Carrying a lower bound's operators from one geometry to the next: 5 electrons in 5 orbitals of the radical cation of acrylamide with its C2–C3 bond stretched to 2.10 Å

C₃H₅NO⁺, the radical cation of acrylamide (SMILES C=CC(N)=O, with its heavy atoms numbered from the left), with its C2–C3 bond stretched from 1.56 to 2.10 Å. Bond lengths in Å: C3–N 1.31; C3–O 1.20. We keep 5 electrons in 5 localized ROHF/6-31G orbitals of the doublet, and freeze the other 32. Filled in the mean field: 1 = π(C3–O), 2 = σ(C2–C3–O). Half filled: 3 = sp(C2) + p(O). Empty: 4 = σ*(C2–C3), 5 = π*(N–C3–O).

Let a_p and b_p remove an up and a down electron from orbital p, and E_pq = a_p†a_q + b_p†b_q. Then H = Σ h_pq E_pq + ½ Σ (pq|rs) (E_pq E_rs − δ_qr E_ps) is defined by these rounded integrals, with h_pq = h_qp and (pq|rs) = (qp|rs) = (rs|pq). Any others are set to zero. That can drop small repulsion integrals, apart from their mean field, which we add to h. With that and the rounding, this H is only a model of the active space. Energies are in millihartree.
h11 = −2874, h22 = −2506, h33 = −2592, h44 = −1596, h55 = −2030, h12 = 1, h14 = 2, h15 = −190, h23 = 373, h24 = 188, h34 = 229, h35 = 4, h45 = 3
(11|11) = 693, (11|22) = 399, (11|33) = 577, (11|44) = 284, (11|55) = 445, (22|22) = 519, (22|33) = 411, (22|44) = 451, (22|55) = 441, (33|33) = 594, (33|44) = 324, (33|55) = 392, (44|44) = 545, (44|55) = 352, (55|55) = 535
(12|12) = 13, (13|13) = 27, (14|14) = 4, (15|15) = 98, (23|23) = 108, (24|24) = 108, (25|25) = 31, (34|34) = 56, (35|35) = 10, (45|45) = 17
(11|14) = −2, (11|15) = 132, (11|23) = −142, (11|24) = −37, (11|34) = −91, (11|35) = −2, (22|15) = −25, (22|23) = 31, (22|24) = −79, (22|34) = −31, (33|15) = 103, (33|23) = −132, (33|24) = −11, (33|34) = −76, (33|35) = −2, (44|15) = −36, (44|23) = 81, (44|24) = 16, (44|34) = 51, (55|15) = −41, (55|23) = −7, (55|24) = −107, (55|34) = −63
(12|13) = −12, (12|25) = −11, (12|35) = −10, (12|45) = 11, (13|14) = −6, (13|25) = −8, (13|35) = 11, (14|25) = 9, (14|45) = −6, (15|23) = −72, (15|24) = 37, (15|34) = −18, (23|24) = −9, (23|34) = 46, (24|34) = 54, (25|35) = 8, (25|45) = −21, (35|45) = −9

E₀ is the lowest energy of this finite-basis H for 5 electrons with total spin 1/2. ⟨H⟩ is linear in the moments γ_pq = ⟨E_pq⟩ and Γ(pq|rs) = ⟨E_pq E_rs⟩ − δ_qr γ_ps, the spin-free one- and two-electron reduced density matrices (RDMs). As H is real, we can take the state to be real, with γ_pq = γ_qp and Γ(pq|rs) = Γ(rs|pq) = Γ(qp|sr). Minimizing ⟨H⟩ over all values of the moments that meet a chosen set of necessary conditions is a semidefinite program, and gives a lower bound (the variational 2-RDM method, or bootstrap).

Our operators are the excitations E_pq, the triplet excitations M_pq = √6 b_p†a_q, the singlet pairs S_pq = b_q a_p + b_p a_q, the triplet pairs T_pq = √6 a_q a_p, the hole pairs S† and T†, and c_p = √2 a_p and c†. The square roots only clear fractions. Averaging a state over all directions of its spin leaves γ and Γ unchanged, so we always do so, for trial states too. Then γ and Γ determine the averages of our operators' products. Normal ordering gives
⟨M_pq†M_rs⟩ = 3δ_pr γ_qs − Γ(qp|rs) − 2Γ(qs|rp)
⟨S_pq†S_rs⟩ = Γ(pr|qs) + Γ(ps|qr)
For holes, add 2δ_pq w_rs + 2δ_rs w_pq − δ_ps w_rq − δ_rq w_ps to each Γ(pq|rs), where w = δ − γ.

The N-representability conditions that we impose are:
- Sum rules, two for the number of electrons and one for the total spin: Σ γ_pp = 5, Σ_r Γ(pq|rr) = 4γ_pq and Σ Γ(pq|qp) = −4.
- Box bounds: 0 ≤ γ_pp ≤ 2, 0 ≤ Γ(pp|qq) ≤ 4, and any other γ is within ±1 and Γ within ±2.
- ⟨A†A⟩ ≥ 0 for each single operator A above.
- The square O†O has ⟨O†O⟩ ≥ 0 for every real combination O of the operators in a chosen basis, so that their moment matrix ⟨A†B⟩ is positive semidefinite. It has a block for each type of operator, and the constant 1 counts as type E. Complete blocks give the P (S, T), Q (S†, T†) and G (E, M) conditions.

This H is small enough to diagonalize, so we do that first. To make a trial state, we take the main kets of the exact lowest state, and optimize and round their amplitudes. This trial state, which we don't normalize, gives an upper bound. In its kets, pq creates the singlet pair a_p†b_q† + a_q†b_p†, pp creates a_p†b_p†, and a lone p creates a_p†.
ψ = 100|11 22 3⟩ − 11|15 33 2⟩ − 10|11 23 4⟩ + 10|11 33 2⟩ − 9|11 44 3⟩ + 8|11 22 4⟩ − 8|22 55 3⟩ − 6|15 22 3⟩ + 5|11 44 2⟩ − 3|11 24 3⟩ − 3|11 55 3⟩ − 3|15 24 3⟩ − 3|33 55 2⟩ − |14 25 3⟩ − |15 33 4⟩ + |23 55 4⟩
Its energy is U ≈ −8775.013, and its correlation energy, counted from its first ket, is 46. The orbitals hold 1.95, 1.93, 1.02, 0.04 and 0.05 electrons, each rounded separately. By the gap we mean U minus the lower bound, and by a gain or loss a rise or fall of the lower bound. We also solve with complete blocks beforehand, and use that bound and E₀ to judge our progress and decide when to stop.

We start from 73 operators, and add 5 by a quick search that, after each solve, takes the candidate with the highest estimated gain per operator. That gives this basis:
Block E: all but E31, E32, E33, E35, E43 and E53
Block M: all but M13, M23, M31, M32, M34, M35, M43 and M53
Block S: all but S13, S23, S33, S34 and S35
Block S†: all but S13†, S23†, S34† and S35†
Block T: all but T13, T23, T34 and T35
Block T†: all but T13†, T23†, T34† and T35†
Block c: all but c3
Block c†: all but c3†
The bound is then −9154.

At each step we look for single operators or small groups that would rule out the current minimizer, and shortlist them, mainly by cheap estimates that use ψ. We try each candidate by solving again, and keep the one that raises the bound most per operator. Those that we show or work through are picked afterwards: the winner, and a sample that favours large gains and violations. Choices are made before rounding, and ties or very near ties are broken arbitrarily. Gains, losses and computed bounds follow from the rounded gaps, so a very small gain or loss shows as zero. Moments, matrix entries, weights and other diagnostics are each rounded from unrounded values, so they can disagree in the last digits, or show as zero when small. Numbers are computed in floating point unless they are called proved. Proved bounds are rounded outwards, and the windows between them come from the printed numbers, as do percentages. By the minimizer we mean the optimal moments, taken near their analytic centre if they aren't unique.

In tables, O combines the new operators, and perhaps some already in the basis, so that its square has a negative average at the minimizer.

Steps 1 to 8, showing only what we keep:
step | gap | add | O | ⟨O†O⟩ | in ψ | gain
1 | 379 | E35 | E35 + 0.7 E25 − 0.7 E45 | −5.6 | 0.06 | 234
2 | 144.5 | E43 | E24 + 0.6 E43 + 0.5 E23 | −0.74 | 0.25 | 62.4
3 | 82.1 | E32 | E15 − 0.6 E32 | −0.49 | 0.18 | 37.1
4 | 45.0 | E31 | E35 − 0.9 E21 + 0.6 E31 | −0.29 | 0.21 | 8.2
5 | 36.8 | S13† | S13† − 0.8 S12† | −0.15 | 0.007 | 6.4
6 | 30.4 | S23 | S44 + 0.9 S55 + 0.6 S23 + 0.2 S22 | −0.35 | 0.28 | 3.5
7 | 26.88 | S34 | S24 + 0.8 S34 + 0.6 S44 | −0.084 | 0.015 | 4.51
8 | 22.37 | S33 | S44 + 0.7 S33 | −0.19 | 0.13 | 3.49

With 8 operators added, the gap is 18.88. We stop here, and accept this gap against the 11.94 that complete blocks would leave. We try removing each operator in turn, and drop 35 that add little. We keep these, with a gap of 20.39:
Block E: all but E33, E41 and E53
Block M: M11, M15, M24, M33, M42, M44, M51, M55
Block S: all but S13, S15, S25 and S35
Block S†: all but S14†, S23†, S24†, S34†, S35† and S45†

The dual solution is a certificate: it writes ⟨H⟩ as the bound plus nonnegative terms, such as weighted squares. A term's slack is its value in ψ, so the slacks add up to the gap and show where the bound, or ψ, falls short. In a tight certificate, an operator's square can therefore have a large weight only if the operator nearly annihilates ψ. A certificate's split into squares isn't unique, so squares that we quote in different places can come from different splits.

The sum-of-squares certificate for the conditions that we chose, rounded to rational numbers and verified in exact arithmetic, proves E₀ ≥ −8795.41. These are some of its main squares:
weight | operator | slack
192 | E15 − 0.58 E55 − 0.51 E23 + 0.98 + … | 3.3
120 | E44 + 0.98 E22 + 0.9 E23 − 2.12 + … | 2.3
88 | S44 + 0.34 S34 + 0.23 S23 + 0.14 S22 + … | 0.8
40 | M24 − 0.45 M44 + 0.36 M55 + 0.18 M11 + … | 1.1
Since E15 puts an electron into the nearly full π(C3–O), it nearly annihilates ψ, and its square averages to only 0.077 there.
To see why S44 and S22 go together, note that S44|11 44 3⟩ = S22|11 22 3⟩. These kets have amplitudes −9 and 100 in ψ, so they cancel in S44 + 0.09 S22. Its square averages to 0.010 in ψ, against 0.039 for S44 alone.
The sum M11 + M55 is √6 times the spin-lowering operator of π(C3–O) and π*(N–C3–O) together, whose spins largely cancel: its square averages to 0.0022 in ψ, against 0.10 for M55 alone.

With the trial state, we have proved −8795.41 ≤ E₀ ≤ −8775.01, a window of 20.40, or 44% of ψ's correlation energy. Our earlier diagonalization gave E₀ ≈ −8776.56, so the lower bound is off by 18.85 and the upper by 1.55.

The next geometry: 5 electrons in 5 orbitals of the radical cation of acrylamide with its C2–C3 bond stretched to 2.45 Å. The orbitals are now 1 = π′(C3–O), 2 = π(C3–O), 3 = sp(C2) + sp(C3) + p(O), 4 = σ*(C2–C3–O), 5 = π*(N–C3–O). We number each geometry's orbitals to match the last as well as we can, by their names, integrals and mean-field density, and carry each operator over by those numbers. H now has these integrals:
h11 = −2850, h22 = −2732, h33 = −1928, h44 = −1693, h55 = −2018, h15 = −259, h23 = 343, h24 = −69, h34 = 445, h45 = 2
(11|11) = 659, (11|22) = 537, (11|33) = 351, (11|44) = 333, (11|55) = 467, (22|22) = 549, (22|33) = 377, (22|44) = 379, (22|55) = 447, (33|33) = 373, (33|44) = 394, (33|55) = 327, (44|44) = 460, (44|55) = 367, (55|55) = 529
(12|12) = 24, (13|13) = 10, (14|14) = 8, (15|15) = 118, (23|23) = 109, (24|24) = 81, (25|25) = 18, (34|34) = 136, (35|35) = 10, (45|45) = 19
(11|15) = 127, (11|23) = −131, (11|24) = 43, (11|34) = −134, (22|15) = 58, (22|23) = −89, (22|24) = 7, (22|34) = −128, (33|15) = 18, (33|23) = −2, (33|24) = 6, (33|34) = 6, (44|15) = −22, (44|23) = 41, (44|24) = −35, (44|34) = 20, (55|15) = −34, (55|23) = −11, (55|24) = −58, (55|34) = −115
(12|13) = −10, (12|14) = 4, (12|25) = 2, (12|35) = −11, (12|45) = 12, (13|14) = −8, (13|25) = −10, (13|35) = 2, (14|25) = 11, (14|45) = −5, (15|23) = −83, (15|24) = 72, (15|34) = −17, (23|24) = −71, (23|34) = 52, (24|34) = 22, (25|35) = 6, (25|45) = −12, (35|45) = −13

As before, we first diagonalize H, solve with complete blocks, and make a trial state:
ψ = 200|11 22 3⟩ − 19|22 55 3⟩ + 16|11 22 4⟩ − 16|11 44 3⟩ − 15|15 33 2⟩ − 14|11 33 4⟩ − 9|15 24 3⟩ − 8|11 23 4⟩ − 8|11 33 2⟩ + 8|11 34 2⟩ − 7|15 22 3⟩ + 6|11 44 2⟩ − 5|33 55 2⟩ + 4|12 33 5⟩ − 4|15 33 4⟩ − 3|11 55 3⟩ + 3|12 45 3⟩ − 3|24 55 3⟩ − 2|15 44 3⟩
Its energy is U ≈ −8504.285, and its correlation energy, counted from its first ket, is 57. The orbitals hold 1.95, 1.94, 1.01, 0.05 and 0.05 electrons.

With the same 51 operators, the bound is −8523.20 and the gap is 18.91. This is what removing some of them would lose, for the last H and for this one:
operator | loss before | loss now
E13 | 49.8 | 60.5
E25 | 86.2 | 94.5
E34 | 41.8 | 32.3
E52 | 2.38 | 1.00
E54 | 2.24 | 0.90
S12 | 0.69 | 0.72
S24 | 4.50 | 5.19
S45 | 0.76 | 0.82
S13† | 6.42 | 2.53
S55† | 1.37 | 0.87

If a square averages to −v at the minimizer, forcing it up to zero should raise the bound by about kv²/2, where k is its stiffness. A new operator often gains more than that, since it allows other squares too. One extra solve gives the stiffness of every square: 1/k = gᵀ(∇²Φ)⁻¹g, where g is the gradient of that average with respect to the independent moments, and Φ = −μ Σ log det is the interior-point solver's barrier, summed over the blocks and scalar inequalities, at the central path's point with μ = gap/200.

Step 1. The gap is 18.91. We try 28 candidates, and show 6.
Terms with most slack, taking at most one from each block: the square of E23 − 0.92 E15 − 0.79 E24 + 1.68 + … with weight 122 has 5.0; the square of S35 with weight 44 has 1.4.
The off-diagonal moments that lower the minimizer's energy most, relative to ψ, are Γ(22|34) = 0.20 (0.14 in ψ; coefficient −256 in ⟨H⟩, counting every term with this moment), Γ(34|55) = 0.03 (−0.01 in ψ; coefficient −230 in ⟨H⟩) and Γ(23|24) = 0.13 (0.07 in ψ; coefficient −142 in ⟨H⟩).
add | lowest eigenvector of the enlarged matrix | eigenvalue −v | eigenvector's square in ψ | k | kv²/2 | gain
M32 | 0.7 M15 + 0.6 M24 + 0.2 M32 − 0.1 M11 + … | −0.088 | 0.050 | 430 | 1.7 | 2.67
S25 | 0.9 S45 − 0.3 S25 + 0.07 S12 + … | −0.0066 | 0.00073 | 2800 | 0.06 | 0.17
S35 | 0.9 S35 − 0.5 S45 − 0.2 S12 + 0.08 S14 + … | −0.068 | 0.033 | 510 | 1.2 | 1.86
S35† | S12† − 0.3 S35† − 0.03 S13† + … | −0.090 | 0.041 | 340 | 1.4 | 1.51
T15, T23, T24 | 0.9 T24 + 0.4 T15 − 0.1 T23 | −0.046 | 0.023 | 690 | 0.73 | 1.25
T15†, T23†, T24† | 0.7 T24† − 0.6 T23† + 0.4 T15† | −0.041 | 0.025 | 480 | 0.40 | 0.62
We keep M32.

Step 2. The gap is 16.24. We try 30 candidates, and show 11.
(a) The minimizer has Γ(35|53) = −0.059 (−0.032 in ψ; coefficient 10 in ⟨H⟩), Γ(13|25) = 0.02 (−0.05 in ψ; coefficient −20 in ⟨H⟩), Γ(11|22) = 3.75, Γ(12|21) = −1.88, Γ(15|23) = 0.20 and Γ(33|55) = 0.059. For O = S35 − 0.1 S12,
⟨O†O⟩ = [Γ(33|55) + Γ(35|53)] + 0.01[Γ(11|22) + Γ(12|21)] − 0.2[Γ(13|25) + Γ(15|23)] = 0.000 + 0.019 − 0.044 = −0.025, against 0.028 in ψ.
Adding S35 would give the enlarged matrix the lowest eigenvalue −0.037, whose eigenvector's square has stiffness 620, which suggests a gain of 0.42. It gains 0.92.
(b) The minimizer has Γ(11|22) = 3.75 (3.81 in ψ) and Γ(13|25) = 0.02 (−0.05 in ψ; coefficient −20 in ⟨H⟩). For A = S12† and B = S35†,
⟨A†A⟩ = 2 − γ11 − γ22 + Γ(11|22) + Γ(12|21) = 0.003
⟨A†B⟩ = Γ(13|25) + Γ(15|23) = 0.21, ⟨B†B⟩ = 2 − γ33 − γ55 + Γ(33|55) + Γ(35|53) = 0.93
So O = A − 0.2B has ⟨O†O⟩ = −0.044, against 0.018 in ψ.
Adding S35† would give eigenvalue −0.043 and stiffness 580, so we expect 0.54. It gains 0.57.
(c) The minimizer has Γ(22|22) = 1.94 (1.90 in ψ) and Γ(23|42) = −0.12 (−0.08 in ψ; coefficient −142 in ⟨H⟩). For A = M22, B = M44 and C = M34,
⟨A†A⟩ = 3γ22 − 3Γ(22|22) = 0.005
⟨A†B⟩ = −Γ(22|44) − 2Γ(24|42) = −0.052, ⟨B†B⟩ = 3γ44 − 3Γ(44|44) = 0.06
⟨A†C⟩ = −Γ(22|34) − 2Γ(23|42) = 0.041, ⟨B†C⟩ = −3Γ(34|44) = 0.02, ⟨C†C⟩ = 3γ44 − 2Γ(33|44) − Γ(34|43) = 0.07
So O = A + 0.6B − 0.5C has ⟨O†O⟩ = −0.071, against 0.11 in ψ.
Adding M22 and M34 would give eigenvalue −0.075 and stiffness 76, so we expect 0.21. They gain 1.24, and separately they gain 0.19 and 0.35.
Gains from other candidates: M22 → 0.19; M23 → 0.79; M25, M31 and M41 → 0.99; M34 → 0.35; S15 → 0.48; S25 → 0.21; S34† → 0.39; T15, T23 and T24 → 0.99.
We keep S35. Since S35 takes an electron from the nearly empty π*(N–C3–O), it nearly annihilates ψ, and its square averages to only 0.032 there. The new certificate has S35 in the square of S35 − 0.1 S12 − 0.09 S45 + 0.03 S14 + …, with weight 45, and its cross terms with S35 supply −8.9 of the coefficient −20 of Γ(13|25) in ⟨H⟩.

Step 3. The gap is 15.32. We try 27 candidates, and show 9.
Slack in each block or other part of the certificate, leaving out any that rounds to zero: E 10.0, M 1.0, S 3.1, S† 1.2.
(a) The minimizer has Γ(35|54) = −0.029 (0.001 in ψ; coefficient −26 in ⟨H⟩) and Γ(13|41) = −0.088 (−0.061 in ψ; coefficient −16 in ⟨H⟩). For A = M55, B = M34, C = M11 and D = M24,
⟨A†A⟩ = 3γ55 − 3Γ(55|55) = 0.092
⟨A†B⟩ = −Γ(34|55) − 2Γ(35|54) = 0.045, ⟨B†B⟩ = 3γ44 − 2Γ(33|44) − Γ(34|43) = 0.066
⟨A†C⟩ = −Γ(11|55) − 2Γ(15|51) = −0.086, ⟨B†C⟩ = −Γ(11|34) − 2Γ(13|41) = 0.021, ⟨C†C⟩ = 3γ11 − 3Γ(11|11) = 0.104
⟨A†D⟩ = −Γ(24|55) − 2Γ(25|54) = −0.024, ⟨B†D⟩ = −2Γ(23|44) − Γ(24|43) = 0.057, ⟨C†D⟩ = −Γ(11|24) − 2Γ(12|41) = 0.025, ⟨D†D⟩ = 3γ44 − 2Γ(22|44) − Γ(24|42) = 0.12
So O = A − 0.9B + 0.7C + 0.4D has ⟨O†O⟩ = −0.058, against 0.055 in ψ.
Adding M34 would give eigenvalue −0.043 and stiffness 270, so we expect 0.25. It gains 0.81.
(b) The minimizer has Γ(22|22) = 1.935 (1.902 in ψ) and Γ(23|42) = −0.12 (−0.08 in ψ; coefficient −142 in ⟨H⟩). For A = M22, B = M44 and C = M34,
⟨A†A⟩ = 3γ22 − 3Γ(22|22) = 0.008
⟨A†B⟩ = −Γ(22|44) − 2Γ(24|42) = −0.052, ⟨B†B⟩ = 3γ44 − 3Γ(44|44) = 0.06
⟨A†C⟩ = −Γ(22|34) − 2Γ(23|42) = 0.036, ⟨B†C⟩ = −3Γ(34|44) = 0.02, ⟨C†C⟩ = 3γ44 − 2Γ(33|44) − Γ(34|43) = 0.07
So O = A + 0.6B − 0.5C has ⟨O†O⟩ = −0.063, against 0.11 in ψ.
Adding M22 and M34 would give eigenvalue −0.071 and stiffness 300, so we expect 0.76. They gain 1.31, and separately they gain 0.10 and 0.81.
Gains from other candidates: E41 → 0.19; E53 → 0.27; M23 → 0.38; M25, M31 and M41 → 0.46; S15 → 0.53; S23† → 0.51; T15, T23 and T24 → 0.88.
We keep M34.

With 3 operators added, the gap is 14.51. We stop here, and accept this gap against the 8.20 that complete blocks would leave. We try removing each operator in turn, and drop E31, M11, M44 and S15†, which add little. The gap is then 15.50.

The sum-of-squares certificate for the conditions that we chose, rounded to rational numbers and verified in exact arithmetic, proves E₀ ≥ −8519.79. These are some of its main squares:
weight | operator | slack
202 | E15 + 0.44 E11 − 0.43 E23 − 1.1 + … | 2.3
180 | S34 + 0.38 S44 + 0.3 S33 + 0.28 S24 + … | 0.5
118 | E11 + 0.91 E55 + 0.3 E22 − 2.58 + … | 0.3
111 | E24 − 0.32 E55 − 0.28 E34 − 0.26 E23 + … | 1.1
The sum E11 + E55 counts the electrons in π′(C3–O) and π*(N–C3–O) together, and that number fluctuates much less than its parts: its variance is 0.00084 in ψ, against 0.064 for E11 alone.

With the trial state, we have proved −8519.79 ≤ E₀ ≤ −8504.28, a window of 15.51, or 27% of ψ's correlation energy. Our earlier diagonalization gave E₀ ≈ −8505.18, so the lower bound is off by 14.61 and the upper by 0.90.

Here is a summary, with the gap that each H has if we give it the final basis, or complete blocks:
C2–C3 in Å | gap at first | added | dropped | kept | gap then | with the final basis | with complete blocks
2.1 | 379 | 8 | 35 | 51 | 20.39 | 24.42 | 11.94
2.45 | 18.91 | 3 | 4 | 50 | 15.50 | 15.50 | 8.20